One electron on the bare nuclei of phosphine

The 4 nuclei of H₃P are fixed by this idealized Z-matrix, in bohr and degrees:
P1
H2 P1 2.65
H3 P1 2.65 H2 94
H4 P1 2.65 H2 94 H3 −95
One nonrelativistic electron in ℝ³ has H = −½Δ − Σ Zᵢ/rᵢ in atomic units. We enclose the deepest levels of this ion, H₃P¹⁷⁺.

Bounds are rounded outwards (lower ones down, upper ones up). Percentages come from the printed numbers.

Near a nucleus Z, the other 3 attract by Φ + U₁ + U₂ + …, where the multipole Uₗ has the angular mean square (Mₗrˡ)²/(2l+1), so M₁ is the field. Its 1s level should be near e = −Z²/2 − Φ. Distances are shown rounded, but all sums use them unrounded.
P1: Φ = 3×1/2.65 ≈ 1.132, so e ≈ −113.632. The fields, 0.14 from H2, 0.14 from H3 and 0.14 from H4, combine to M₁ = 0.228; M₂ = 0.012 and M₃ = 0.039.

Cutting space into disjoint balls and their exterior, with Neumann conditions, lowers every level. For a nucleus alone in a ball of radius d, the slopes of hydrogen's regular s and p solutions at Zd give floors, in units of Z²: P (d = 1) has its first two levels above −0.501×225 and −0.126×225; H (d = 0.6) has no level under −2.557. In P1's ball the others attract by at most Σ Z/(distance − 1) ≈ 3×1/1.65, which rounds up to 1.9. The exterior's potential is harmonic, so it is lowest on some ball's surface. For each ball, here are that attraction, the floors under its first two levels, and the floor under the potential on its surface.
ball | others | first | second | surface
P1 | 1.9 | −114.7 | −30.3 | −16.9
H2 (the worst H) | 8.0 | −10.6 | – | −9.7
So at most one level lies under ρ = −30.3, set by P1's second level, and the ground energy is at least −114.7, against −162 for the united atom.

With that count, Temple's lower bound lies about σ²/(−30.3 − e) under the energy of a trial function with variance σ². A plain 1s has σ² ≈ M₁²/Z² + 9M₂²/2Z⁴ + 45M₃²/Z⁶. The factor 1 + Σ Uₗ(1/(lZ²) + r/((l+1)Z)), over l ≤ L, cancels those multipoles and gains about 9M₁²/4Z⁴ + 15M₂²/2Z⁶ + 525M₃²/8Z⁸.
P1: σ² ≈ 0.228²/225 + 0.012²/11250 + 0.039²/253125 ≈ 0.00023, and with every remainder bounded it is at most 0.00024, costing 0.00024/83.3 = 2.9×10⁻⁶. Polarizing gains 2.3×10⁻⁶ + 9.5×10⁻¹¹ + 3.9×10⁻¹¹, and leaves σ² ≤ 1.8×10⁻⁸, 6.2×10⁻⁹, 1.4×10⁻¹⁰ for L = 1, 2, 3.

Temple's and Ritz's bounds take 50 ms of interval arithmetic. The table has the level's enclosure without polarization, its widths before rounding as L grows, and the best enclosure.
level | near | L=0 | widths at L=1, 2, 3 | best | width/Φ
1 | P1 | [−113.6320783, −113.6320754] | 2×10⁻¹⁰, 8×10⁻¹¹, 2×10⁻¹¹ | [−113.632077777, −113.632077776] | 9×10⁻⁸%

To more digits P1's e is in [−113.6320755, −113.6320754], so level 1 lies between 2.27×10⁻⁶ and 2.38×10⁻⁶ below it. The balls' −114.7 was 0.94% too low.